Dicke model of 10 + 50 + 50 qubits with a direct dipole coupling

Qubits with Pauli matrices X, Y, Z form groups of N = 10, 50 and 50, and Σₛ sums over group s. They couple to an untruncated mode through q = a + a† and yₛ = ΣₛXᵢ/√Nₛ. In units of a's quantum,
H = a†a + 0.5Σ₁Zᵢ + Σ₂Zᵢ + 2Σ₃Zᵢ + 0.6qy₁ + 0.3qy₂ + 0.4qy₃ − 0.25y₁y₃.
Enclose the ground energy E over all spin sectors, and ⟨q²⟩.

Bounds are rounded outwards (lower ones down, upper ones up), and product states' energies are rounded up. Gaps come from the printed numbers.

With |A|² = A†A, a†a = |a − a†|²/4 + q²/4 − 1/2, so the commuting coordinates x = (q, y₁, y₂, y₃) have the potential xᵀKx/4, with K = [1, 1.2, 0.6, 0.8; 1.2, 0, 0, −0.5; 0.6, 0, 0, 0; 0.8, −0.5, 0, 0]. The qubits' splittings are Δ = 1, 2, 4. If each group were an oscillator (Holstein–Primakoff), the squared frequencies would be the eigenvalues of diag(1, 1, 2, 4)(K + diag(0, 1, 2, 4)), so z⁴ − 22z³ + 99.28z² − 85.32z − 68.56 = 0 and z ≈ −0.491, 2.03, 4.25, 16.2. A negative root means that ⟨X⟩ = 0 is unstable at large N, so there is no estimate. A product state with ⟨X⟩ = 0.922, 0.234, 0.207, and each mode in its best Gaussian state, gives E ≤ −157.4647. Ritz's method on 4459 permutation-symmetric states about it gives E ≤ −157.5550, a gain of C ≈ 0.0903.

From below, subtract |A|²/4 for one operator A on each mode and each qubit, as if the ground state were a Gaussian in x.
For a: A = (a − a†) + 0.806q + 1.334y₁ + 0.227y₂ + 0.174y₃. Its commutator leaves (0.806 − 1)/2 = −0.097.
For a qubit of group 1: A = −icY + 1.607(X − y₁/√10) + (0.375q + 0.801y₁ − 0.04y₂ − 0.049y₃)/√10. Its own X has the weight 1.607 + (0.801 − 1.607)/10 = 1.5264, so c = 1/1.5264 ≈ 0.65514 makes the commutator supply 0.5Z. In the sum over the group, Σ(X − y/√N)² = N − y² and its cross terms cancel, so the group costs 10(c² + 1.607²)/4 ≤ 7.5292.
For a qubit of group 2: A = −icY + 1.435(X − y₂/√50) + (0.308q − 0.194y₁ + 1.415y₂ − 0.009y₃)/√50. Its own X has the weight 1.435 + (1.415 − 1.435)/50 = 1.4346, so c = 2/1.4346 ≈ 1.394117, and the cost is 50(c² + 1.435²)/4 ≤ 50.0349.
For a qubit of group 3: A = −icY + 2.023(X − y₃/√50) + (0.338q − 0.344y₁ − 0.013y₂ + 2.013y₃)/√50. Its own X has the weight 2.023 + (2.013 − 2.023)/50 = 2.0228, so c = 4/2.0228 ≈ 1.977457, and the cost is 50(c² + 2.023²)/4 ≤ 100.0359.
Let W's rows be the linear forms in x that end each A. What is left of K is
K + diag(0, 1.607², 1.435², 2.023²) − WᵀW = [0.000631, 0.000445, 0.000612, 0.000509; 0.000445, 0.00532, −0.00074, −0.002141; 0.000612, −0.00074, 0.003702, −0.002554; 0.000509, −0.002141, −0.002554, 0.007602].
That is positive semidefinite, with the nonzero pivots 6.3e-4, 0.0050, 0.0028, 0.0013, so E ≥ −0.097 − 7.5292 − 50.0349 − 100.0359 = −157.697.

With more digits, and with parts of W left out:
restriction | lower bound | gap/C | time
no x in the mode's A (adiabatic) | −157.967 | 4.6 | 20 ms
W diagonal | −160.607 | 34 | 20 ms
no q in the qubits' A | −157.937 | 4.2 | 20 ms
no y in the mode's A | −157.960 | 4.5 | 20 ms
no restriction | −157.6891 | 1.5 | 20 ms

Re-optimized squares give H + 0.05q² ≥ −156.4906 and H − 0.01q² ≥ −158.0371. Subtracting E ≤ −157.555 and dividing shows 21.288 ≤ ⟨q²⟩ ≤ 48.21 in the ground state, where a's vacuum has 1.

With one thing changed, and C taken afresh in each row:
change | product state's ⟨X⟩ | its energy | oscillator estimate | E | gap/C
mode–qubit couplings × 0.25 | 0, 0, 0 | −155.000000 | −155.031148 | [−155.031031, −155.030998] | 0.0011
× 0.5 | 0, 0, 0 | −155.00000 | −155.09989 | [−155.09828, −155.09764] | 0.0066
× 0.75 | 0.588, 0.071, 0.08 | −155.113 | unstable | [−155.387, −155.333] | 0.25
× 1.5 | 0.994, 0.686, 0.565 | −177.467 | unstable | [−177.651, −177.548] | 1.3
× 2 | 0.999, 0.901, 0.822 | −233.847 | unstable | [−234.010, −233.889] | 2.9
each N × 4 | 0.922, 0.234, 0.207 | −629.858 | unstable | [−630.078, −629.947] | 1.5
each N × 20 | 0.922, 0.234, 0.207 | −3149.294 | unstable | [−3149.513, −3149.383] | 1.5